Onsager's lower bound for Xe⁹⁺

Xe⁹⁺ (rhodium-like xenon) has 45 electrons and a fixed nucleus, with H = Σᵢ(−½∇ᵢ² − 54/rᵢ) + W (continuum, nonrelativistic, atomic units), where W sums 1/rᵢⱼ over 990 pairs. Bound its lowest energy E by replacing W with a one-electron potential.

Bounds are rounded outwards (lower ones down, upper ones up). Gaps and percentages come from the printed numbers.

The Hartree–Fock determinant [Kr] 4d⁹ ²D gives E ≤ −7210. Its repulsion, 2460, is a spherical Hartree energy of 2635 less X = 175 for exchange and self-interaction. Dropping W leaves hydrogenic shells with 2, 8, 18 and 17 electrons, so E ≥ −54²(2/2 + 8/8 + 18/18 + 17/32) ≥ −10298.

Smear each electron into a unit cloud ∝ exp(−|x − xᵢ|²/s²). By Newton's theorem two clouds repel by at most 1/rᵢⱼ, and the 45 clouds minus any screening charge σ have positive Coulomb energy, a square that we drop. If σ is a sum of Gaussians with charges q and radii a,

W ≥ Σᵢu(rᵢ) − D,  u(r) = Σq erf(r/√(a² + s²))/r − 1/(√(2π)s),  D = ΣΣqq′/√(π(a² + a′²)).

The electrons are now independent, so E is at least the sum of the 45 lowest levels of −½∇² − 54/r + u, less D. One Gaussian, with q = 36.3, a = 0.23 and s = 0.075, makes u = 36.3 erf(r/√0.058525)/r − 1/(0.075√(2π)) and D = 36.3²/(0.23√(2π)) ≤ 2285.58. Sturm counts bound the levels from below, per electron: 1s² −1294.99, 2s² −213.29, 2p⁶ −209.84, 3s² −49.47, 3p⁶ −45.32, 3d¹⁰ −35.68, 4s² −23.24, 4p⁶ −21.72, 4d⁹ −18.74, so E ≥ −5348.72 − 2285.58 ≥ −7635.

Mean radii run from 0.028 to 0.83, so let each electron take, at each r, the allowed s that makes u largest. Each row refits the parameters (the first four rows start from the later ones), and its gap is measured from −7210.

Gaussians in σ | total charge | allowed widths | E ≥ | gap | gap/X | seconds
1 | 36.3 | 0.075 | −7635 | 425 | 2.43 | 0.6
4 | 44.81 | 0.064 | −7526 | 316 | 1.81 | 0.6
4 | 45 | 0.038, 0.12 | −7429 | 219 | 1.25 | 0.7
4 | 44.98 | 0.033, 0.077, 0.21 | −7401 | 191 | 1.09 | 0.8
1 | 35.2 | all | −7543 | 333 | 1.90 | 0.4
2 | 42.3 | all | −7397 | 187 | 1.07 | 0.5
3 | 44.5 | all | −7377 | 167 | 0.954 | 1
4 | 44.8 | all | −7375 | 165 | 0.943 | 2

Of the first row's gap, more Gaussians alone remove 26%, free widths alone 22%, and both 61%.

With the single width 0.064, (q, a) = (0.81, 0.065), (6.5, 0.091), (17.2, 0.22), (20.3, 0.66) gives D ≤ 2444.11 and, per electron, the lower bounds 1s² −1271.72, 2s² −203.66, 2p⁶ −197.08, 3s² −48.42, 3p⁶ −44.23, 3d¹⁰ −34.76, 4s² −16.98, 4p⁶ −15.43, 4d⁹ −12.46, so E ≥ −5081.74 − 2444.11 ≥ −7526.

The last row's (q, a) = (1.8, 0.028), (6, 0.081), (16.7, 0.22), (20.3, 0.65) gives D ≤ 2590.18 (the unrounded sum of self-energies near 46.2, 177, 506, 253 and cross terms near 142, 153, 63.4, 482, 210, 557). At a few radii, with one term for each Gaussian and the smeared electron's self-energy last, adding the terms as rounded:

r | best s | u(r) | screened charge 54 − ru
0.02 | 0.020 | 53 + 80 + 85 + 35 − 20 = 233 | 49.3
0.05 | 0.029 | 33.1 + 70.7 + 83.5 + 35.1 − 13.8 = 208.6 | 43.6
0.1 | 0.045 | 17.9 + 52.4 + 78.7 + 34.9 − 8.9 = 175.0 | 36.5
0.2 | 0.074 | 9.0 + 29.7 + 64.9 + 34.0 − 5.4 = 132.2 | 27.6
0.5 | 0.17 | 3.60 + 12.00 + 33.03 + 28.72 − 2.35 = 75.00 | 16.5
1 | 0.34 | 1.80 + 6.00 + 16.69 + 19.21 − 1.17 = 42.53 | 11.5
2 | 0.83 | 0.90 + 3.00 + 8.34 + 10.08 − 0.48 = 21.84 | 10.3

Its lowest levels, beside those of the bare nucleus:

subshell | electrons | −54²/2n² | level ≥ | running sum
1s | 2 | −1458 | −1231.83 | −2463.66
2s | 2 | −365 | −194.49 | −2852.64
2p | 6 | −365 | −184.43 | −3959.22
3s | 2 | −162 | −45.20 | −4049.62
3p | 6 | −162 | −40.77 | −4294.24
3d | 10 | −162 | −32.31 | −4617.34
4s | 2 | −91.1 | −12.86 | −4643.06
4p | 6 | −91.1 | −11.21 | −4710.32
4d | 9 | −91.1 | −8.27 | −4784.75

So E ≥ −4784.75 − 2590.18 ≥ −7375, and the gap of 165 is 2.3% of the upper bound's size and 6.7% of the repulsion. Deleting each Gaussian in turn, without refitting, costs 47, 234, 661 and 282.

Evaluating each step in the determinant splits the gap (uncertified):

source | first row | last row
smearing | 185 | 72
square: clouds about their spherical mean | 130 | 91
square: that mean minus σ | 96 | 1
the rest: orbital relaxation, mesh and rounding | 14 | 1

The hole energy, u minus the potential of σ, stands in for exchange. Per electron:

orbital | ⟨r⟩ | s there | exchange | hole energy | ratio
1s | 0.028 | 0.022 | −18.7 | −28.4 | 1.5
2s | 0.12 | 0.051 | −7.39 | −12.9 | 1.7
2p | 0.10 | 0.045 | −7.29 | −14.4 | 2.0
3s | 0.32 | 0.11 | −3.48 | −6.28 | 1.8
3p | 0.31 | 0.11 | −3.33 | −6.54 | 2.0
3d | 0.28 | 0.097 | −3.10 | −6.78 | 2.2
4s | 0.74 | 0.25 | −1.53 | −2.86 | 1.9
4p | 0.76 | 0.26 | −1.38 | −2.79 | 2.0
4d | 0.83 | 0.28 | −1.10 | −2.55 | 2.3

Summed over the determinant's electrons, hole energies overshoot exchange by 19, 54, 62 and 24 in shells n = 1, 2, 3 and 4. The gap is 22 times the 4d orbital's binding energy, 7.62, far too coarse for ionization energies.